The lowest σ level of OH⁸⁺ at R = 0.39, by local energies

In atomic units and in the 3D continuum, one electron has h = −∇²/2 − 8/r₁ − 1/r₂, with the two centres fixed 0.39 apart. Bound its lowest energy E.

Final and intermediate bounds are rounded outwards (lower ones down, upper ones up), with their coefficients and those of P rounded in the safe direction. Gaps come from the printed bounds.

1. The united atom. Giving the centres 8/9 and 1/9 of the kinetic energy makes h an average of two atoms of charge 9: E ≥ −9²/2 = −40.5.

2. Separation. Put ξ = (r₁ + r₂)/0.39, η = (r₂ − r₁)/0.39, x = (1 − η)/2 and ψ = (ξ + c)^σ·e^(βη − pξ)P(x), with σ = 3.51/(2p) − 1. Then hψ/ψ + 2p²/0.39² = (GP/P − f)/(2r₁r₂), where y = 1/(ξ + c),
f = σ[2pc + σ + 1 − 2(p(c² − 1) + cσ)y + (σ − 1)(c² − 1)y²] and GP = x(1 − x)(4(p² − β²)P + 4βP′ − P″) + (1 − 2x)((2β − 2.73)P − P′).
By Barta's inequality, P > 0 and GP ≥ P·max f prove that h is at least −2p²/R², with R the distance between the centres. P comes from the power series, and a polynomial is nonnegative on [0, 1] if its coefficients' running sums are.
At p = 1.628, σ = 3.51/3.256 − 1 ≈ 0.078010, and c = 0.98 gives f ≤ 0.3331 − 0.0018y + 0.0029y² ≤ 0.3331 for 0 < y ≤ 1/1.98.
With β = 1.2, P = 1 − 0.664x + 0.356x² has GP − 0.3331P = 0.0009 + 0.0026344x + 0.010180496x² + 1.75572672x³ − 1.723586816x⁴, with running sums 0.0009, 0.0035344, 0.013714896, 1.769441616, 0.0458548.
So E ≥ −2·1.628²/0.39² ≥ −34.8506.
At p = 1.6224, σ = 3.51/3.2448 − 1 ≈ 0.081731, and c = 0.978 gives f ≤ 0.34778 − 0.00152y + 0.00327y² ≤ 0.34785 for 0 < y ≤ 1/1.978.
With β = 1.1, P = 1 − 0.878x + 0.475x² − 0.127x³ + 0.058x⁴ has GP − 0.34785P = 0.00015 + 0.00027934x + 0.00511186888x² + 0.00343463512x³ + 0.24705102192x⁴ + 0.0930945024x⁵ − 0.32994616832x⁶, with running sums 0.00015, 0.00042934, 0.00554120888, 0.008975844, 0.25602686592, 0.34912136832, 0.0191752.
So E ≥ −2·1.6224²/0.39² = −34.6112.

3. A trial state. Take e^(−1.6ξ)Y with Y = 1 + 1.5η + 1.4η² + 0.7η³. The volume element is (ξ² − η²)dξ dη. So for charges Z₁ and Z₂ and a decay rate w in ξ, ⟨h⟩ = 2⟨w²(ξ² − 1) + (1 − η²)Y′²/Y² − R(Z₁ + Z₂)ξ − R(Z₁ − Z₂)η⟩/(R²⟨ξ² − η²⟩), with separate averages over ξ and η. The weight e^(−3.2ξ) on ξ > 1 gives ⟨ξ⟩ = 21/16 and ⟨ξ²⟩ = 233/128. Also
Y² = 1 + 3η + 5.05η² + 5.6η³ + 4.06η⁴ + 1.96η⁵ + 0.49η⁶ and (1 − η²)Y′² = 2.25 + 8.4η + 11.89η² + 3.36η³ − 9.73η⁴ − 11.76η⁵ − 4.41η⁶.
The weight Y² has mean 1337/375 on |η| < 1, and gives ⟨η⟩ = 900/1337, ⟨η²⟩ = 2225/4011 and ⟨(1 − η²)Y′²/Y²⟩ = 1364/1337. So
⟨h⟩ ≈ 2(1.6²·0.8203125 + 1.0201945 − 3.51·1.3125 − 2.73·0.67314884)/(0.39²(1.8203125 − 0.55472451)), and ⟨h⟩ ≤ −34.5397.

Result: −34.6112 ≤ E ≤ −34.5397. Relative to the trial state's total binding, 34.5397, the gaps are 17.3% (united atom), 0.90% (P of degree 2) and 0.21% (P of degree 4). Numerical separation gives −34.5677 (uncertified), 0.0435 above the lower bound and 0.028 below the upper. At p = 1.6224, the best functions of ξ and η would have max f ≈ 0.347750 and min GP/P ≈ 0.351959 (uncertified), where the proof has 0.34785 for both.
With the centres' own energy 8/0.39, the total lies between −14.0984 and −14.0268, at least 17.9016 above the separated limit −32.

Second case. One electron has h = −∇²/2 − 8/r₁ − 1/r₂, with the two centres fixed 0.58 apart.

1. The united atom. As in the last case.

2. Separation. Put ξ = (r₁ + r₂)/0.58, η = (r₂ − r₁)/0.58, x = (1 − η)/2 and ψ = (ξ + c)^σ·e^(βη − pξ)P(x), with σ = 5.22/(2p) − 1. Then hψ/ψ + 2p²/0.58² = (GP/P − f)/(2r₁r₂), where y = 1/(ξ + c),
f = σ[2pc + σ + 1 − 2(p(c² − 1) + cσ)y + (σ − 1)(c² − 1)y²] and GP = x(1 − x)(4(p² − β²)P + 4βP′ − P″) + (1 − 2x)((2β − 4.06)P − P′).
At p = 2.392, σ = 5.22/4.784 − 1 ≈ 0.091137, and c = 0.98 gives f ≤ 0.5268 + 0.0010y + 0.0033y² ≤ 0.5282 for 0 < y ≤ 1/1.98.
With β = 1.9, P = 1 − 0.79x + 0.5x² has GP − 0.5282P = 0.0018 + 0.005334x + 0.67958576x² + 3.55618624x³ − 4.223328x⁴, with running sums 0.0018, 0.007134, 0.68671976, 4.242906, 0.019578.
So E ≥ −2·2.392²/0.58² ≥ −34.0171.
At p = 2.384, σ = 5.22/4.768 − 1 ≈ 0.094799, and c = 0.98 gives f ≤ 0.5468 + 0.0003y + 0.0034y² ≤ 0.5479 for 0 < y ≤ 1/1.98.
With β = 2, P = 1 − 0.608x + 0.285x² + 0.007x³ + 0.108x⁴ has GP − 0.5479P = 0.0001 + 0.0034272x − 0.003200492x² + 0.007249532x³ + 3.511183728x⁴ − 2.762923776x⁵ − 0.727252992x⁶, with running sums 0.0001, 0.0035272, 0.000326708, 0.00757624, 3.518759968, 0.755836192, 0.0285832.
So E ≥ −2·2.384²/0.58² ≥ −33.7899.
At p = 2.383, σ = 5.22/4.766 − 1 ≈ 0.095258, and c = 0.98 gives f ≤ 0.5493 + 0.0002y + 0.0035y² ≤ 0.5503 for 0 < y ≤ 1/1.98.
With β = 2, P = 1 − 0.611x + 0.274x² − 0.016x³ + 0.064x⁴ + 0.069x⁵ + 0.091x⁶ has GP − 0.5503P = 0.0007 + 0.0016493x + 0.001985884x² + 0.00120386x³ − 0.00125844x⁴ + 0.00874978x⁵ + 5.41631648x⁶ − 4.209355368x⁷ − 0.611042796x⁸, with running sums 0.0007, 0.0023493, 0.004335184, 0.005539044, 0.004280604, 0.013030384, 5.429346864, 1.219991496, 0.6089487.
So E ≥ −2·2.383²/0.58² ≥ −33.7616.

3. A trial state. Take e^(−2.33ξ)Y with Y = 1 + 2.4η + 4η² + 2.7η³. The weight e^(−4.66ξ) on ξ > 1 gives ⟨ξ⟩ = 283/233 and ⟨ξ²⟩ = 82589/54289. Also
Y² = 1 + 4.8η + 13.76η² + 24.6η³ + 28.96η⁴ + 21.6η⁵ + 7.29η⁶ and (1 − η²)Y′² = 5.76 + 38.4η + 97.12η² + 91.2η³ − 37.27η⁴ − 129.6η⁵ − 65.61η⁶.
The weight Y² has mean about 12.420095 on |η| < 1, and gives ⟨η⟩ ≈ 0.7734010, ⟨η²⟩ ≈ 0.6467323 and ⟨(1 − η²)Y′²/Y²⟩ ≈ 1.715484. So
⟨h⟩ ≈ 2(2.33²·0.521284 + 1.715484 − 5.22·1.214592 − 4.06·0.7734010)/(0.58²(1.521284 − 0.6467323)), and ⟨h⟩ ≤ −33.5466.

Result: −33.7616 ≤ E ≤ −33.5466. Relative to the trial state's total binding, 33.5466, the gaps are 20.7% (united atom), 1.4% (P of degree 2), 0.73% (P of degree 4) and 0.64% (P of degree 6). Numerical separation gives −33.7290 (uncertified). At p = 2.383, the best functions of ξ and η would have max f ≈ 0.55007 and min GP/P ≈ 0.55477 (uncertified), where the proof has 0.5503 for both.
With the centres' own energy 8/0.58, the total lies between −19.9685 and −19.7534, at least 12.0315 above the separated limit −32.

Third case. One electron has h = −∇²/2 − 8/r₁ − 1/r₂, with the two centres fixed 0.84 apart.

1. The united atom. As in the last case.

2. Separation. Put ξ = (r₁ + r₂)/0.84, η = (r₂ − r₁)/0.84, x = (1 − η)/2 and ψ = (ξ + c)^σ·e^(βη − pξ)P(x), with σ = 7.56/(2p) − 1. Then hψ/ψ + 2p²/0.84² = (GP/P − f)/(2r₁r₂), where y = 1/(ξ + c),
f = σ[2pc + σ + 1 − 2(p(c² − 1) + cσ)y + (σ − 1)(c² − 1)y²] and GP = x(1 − x)(4(p² − β²)P + 4βP′ − P″) + (1 − 2x)((2β − 5.88)P − P′).
At p = 3.442, σ = 7.56/6.884 − 1 ≈ 0.098199, and c = 0.987 gives f ≤ 0.7751 − 0.0015y + 0.0023y² ≤ 0.7751 for 0 < y ≤ 1/1.987.
With β = 2.9, P = 1 − 0.856x + 0.75x² has GP − 0.7751P = 0.0009 − 0.0001784x + 5.532324664x² + 4.801626336x³ − 10.312092x⁴, with running sums 0.0009, 0.0007216, 5.533046264, 10.3346726, 0.0225806.
So E ≥ −2·3.442²/0.84² ≥ −33.5810.
At p = 3.424, σ = 7.56/6.848 − 1 ≈ 0.10397, and c = 0.986 gives f ≤ 0.8169 − 0.0015y + 0.0026y² ≤ 0.8169 for 0 < y ≤ 1/1.986.
With β = 3, P = 1 − 0.697x + 0.345x² + 0.017x³ + 0.237x⁴ has GP − 0.8169P = 0.0001 + 0.0028433x − 0.001141988x² + 0.002051068x³ + 11.761160588x⁴ − 9.03595712x⁵ − 2.582139648x⁶, with running sums 0.0001, 0.0029433, 0.001801312, 0.00385238, 11.765012968, 2.729055848, 0.1469162.
So E ≥ −2·3.424²/0.84² ≥ −33.2307.

3. A trial state. Take e^(−3.4ξ)Y with Y = 1 + 2η + 4η² + 10η³ + 7.5η⁴. The weight e^(−6.8ξ) on ξ > 1 gives ⟨ξ⟩ = 39/34 and ⟨ξ²⟩ = 773/578. Also
Y² = 1 + 4η + 12η² + 36η³ + 71η⁴ + 110η⁵ + 160η⁶ + 150η⁷ + 56.25η⁸ and (1 − η²)Y′² = 4 + 32η + 180η² + 568η³ + 1196η⁴ + 1200η⁵ − 480η⁶ − 1800η⁷ − 900η⁸.
The weight Y² has mean 6763/140 on |η| < 1, and gives ⟨η⟩ = 5728/6763, ⟨η²⟩ ≈ 0.7404206 and ⟨(1 − η²)Y′²/Y²⟩ = 18848/6763. So
⟨h⟩ ≈ 2(3.4²·0.33737 + 2.786929 − 7.56·1.147059 − 5.88·0.8469614)/(0.84²(1.337370 − 0.7404206)), and ⟨h⟩ ≤ −33.0714.

Result: −33.2307 ≤ E ≤ −33.0714. Relative to the trial state's total binding, 33.0714, the gaps are 22.5% (united atom), 1.5% (P of degree 2) and 0.48% (P of degree 4). Numerical separation gives −33.1917 (uncertified). At p = 3.424, the best functions of ξ and η would have max f ≈ 0.81667 and min GP/P ≈ 0.82485 (uncertified), where the proof has 0.8169 for both.
With the centres' own energy 8/0.84, the total lies between −23.7069 and −23.5475, at least 8.2931 above the separated limit −32.